Random springs in a harmonic triangular tube: the zero-point energy

Atoms of mass 1 on the infinite triangular tube (three legs, joined by a triangle of rungs at every step) have one displacement x each. A site has 2 leg bonds and 2 rung bonds. A bond costs ½K(x_i − x_j)², with K = 1 (leg) and 2 (rung), and each site has a tether x². Independently, with probability 1/5, each bond has its stiffness multiplied by 9.
Bound the quantum ground-state energy per atom, e, with ħ = 1.

Bounds and ranges, including those in percent, are rounded outwards (lower ends down, upper ends up). Gaps and other percentages come from the printed bounds.

Let ξ = 1 or 9 be the factor on a bond's stiffness, so that ξ_k = ⟨ξᵏ⟩ = 2.6, 17, 146.6, 1313. With D the force-constant matrix in mass-weighted coordinates, e = ½ tr √D per atom. This is 1.37921 to 1.37922 if every ξ = 1, and 3.55196 to 3.55197 if every ξ = 9. It is jointly concave in the ξ's and, as a trace norm, jointly convex in their square roots. By Jensen's inequality, the uniform crystal with ξ = 2.6 gives e ≤ 2.017, and that with ξ = 1.96 = ⟨√ξ⟩² gives e ≥ 1.790. Raising one ξ lowers D^(−1/2), and with it the slope of e in any other, so e is also concave in the probability. Two pure domains thus give e ≥ 4/5 × 1.37921 + 1/5 × 3.55196 ≥ 1.813.

At most μ₀ = 1 mode per atom can have ω > 0. The moments μ_k = tr Dᵏ per atom are sums over closed walks on the springs. Staying on one has the weight K(1/m_i + 1/m_j), and stepping to another at the same atom ±K/m (a tether is a spring with one end fixed). Using one bond j times brings a factor ξ_j:
μ₁ = 2 + 6ξ₁ = 17.6
μ₂ = 4 + 24ξ₁ + 20ξ₂ + 26ξ₁² = 582.16
μ₃ = 8 + 72ξ₁ + 120ξ₂ + 156ξ₁² + 72ξ₃ + 252ξ₁ξ₂ + 56ξ₁³ = 25967.616
μ₄ = 16 + 192ξ₁ + 480ξ₂ + 624ξ₁² + 576ξ₃ + 2016ξ₁ξ₂ + 448ξ₁³ + 272ξ₄ + 1184ξ₁ξ₃ + 594ξ₂² + 1220ξ₁²ξ₂ = 1314614.128

Now 2e sums ω over the modes, and μ_k sums ω²ᵏ. By Hölder's inequality, e ≤ ½√(μ₀μ₁) ≤ 2.0977 and e ≥ ½√(μ₁³/μ₂) ≥ 1.5300. Polynomials that are nonnegative for ω ≥ 0 and have no odd power beyond ω, summed over the modes, do better:
(ω − 3)²(ω − 7)²(ω² + 20ω + 121) = ω⁶ − 137ω⁴ + 9223ω² − 42000ω + 53361 ≥ 0, so 84000e ≤ 53361μ₀ + 9223μ₁ − 137μ₂ + μ₃, or e ≤ 1.9274.
ω(ω − 4)²(ω − 7)²(149ω³ + 3278ω² + 25589ω + 74536) = 149ω⁸ − 20154ω⁶ + 987029ω⁴ − 25852400ω² + 58436224ω ≥ 0, so 116872448e ≥ 25852400μ₁ − 987029μ₂ + 20154μ₃ − 149μ₄, or e ≥ 1.7785.

Such polynomials with n double roots need the moments up to μ_2n, and the best roots are Gauss nodes. The moments are exact, from an expansion in the fluctuations of ξ with the listed number of terms.
n | μ_2n/μ_(2n−1) | terms | e ≥ | e ≤ | gap/upper bound | seconds from n − 1 to n
2 | 50.6 | 101 | 1.7858 | 1.9274 | 7.3% | 0.001
3 | 56.5 | 671 | 1.8547 | 1.9081 | 2.8% | 0.003
4 | 60.0 | 4148 | 1.8769 | 1.9021 | 1.3% | 0.01
5 | 62.6 | 23992 | 1.8859 | 1.8998 | 0.73% | 0.05
6 | 64.6 | 132902 | 1.8920 | 1.8988 | 0.36% | 0.4
8 | 67.5 | 3738569 | 1.89672 | 1.89833 | 0.085% | 22
In all, 1.89672 ≤ e ≤ 1.89833.

The random mixture lies 4.57% to 4.67% above two pure domains. At other probabilities, with n = 7:
probability | μ₁ | μ₂ | e ≥ | e ≤ | excess over domains
0.1 | 12.8 | 311.44 | 1.64152 | 1.64408 | 2.8% to 3.0%
0.25 | 20 | 730 | 2.0181 | 2.0217 | 4.9% to 5.2%
0.5 | 32 | 1594 | 2.5924 | 2.5962 | 5.1% to 5.3%
0.75 | 44 | 2666 | 3.1004 | 3.1035 | 3.0% to 3.2%
0.9 | 51.2 | 3409.04 | 3.37632 | 3.37901 | 1.24% to 1.33%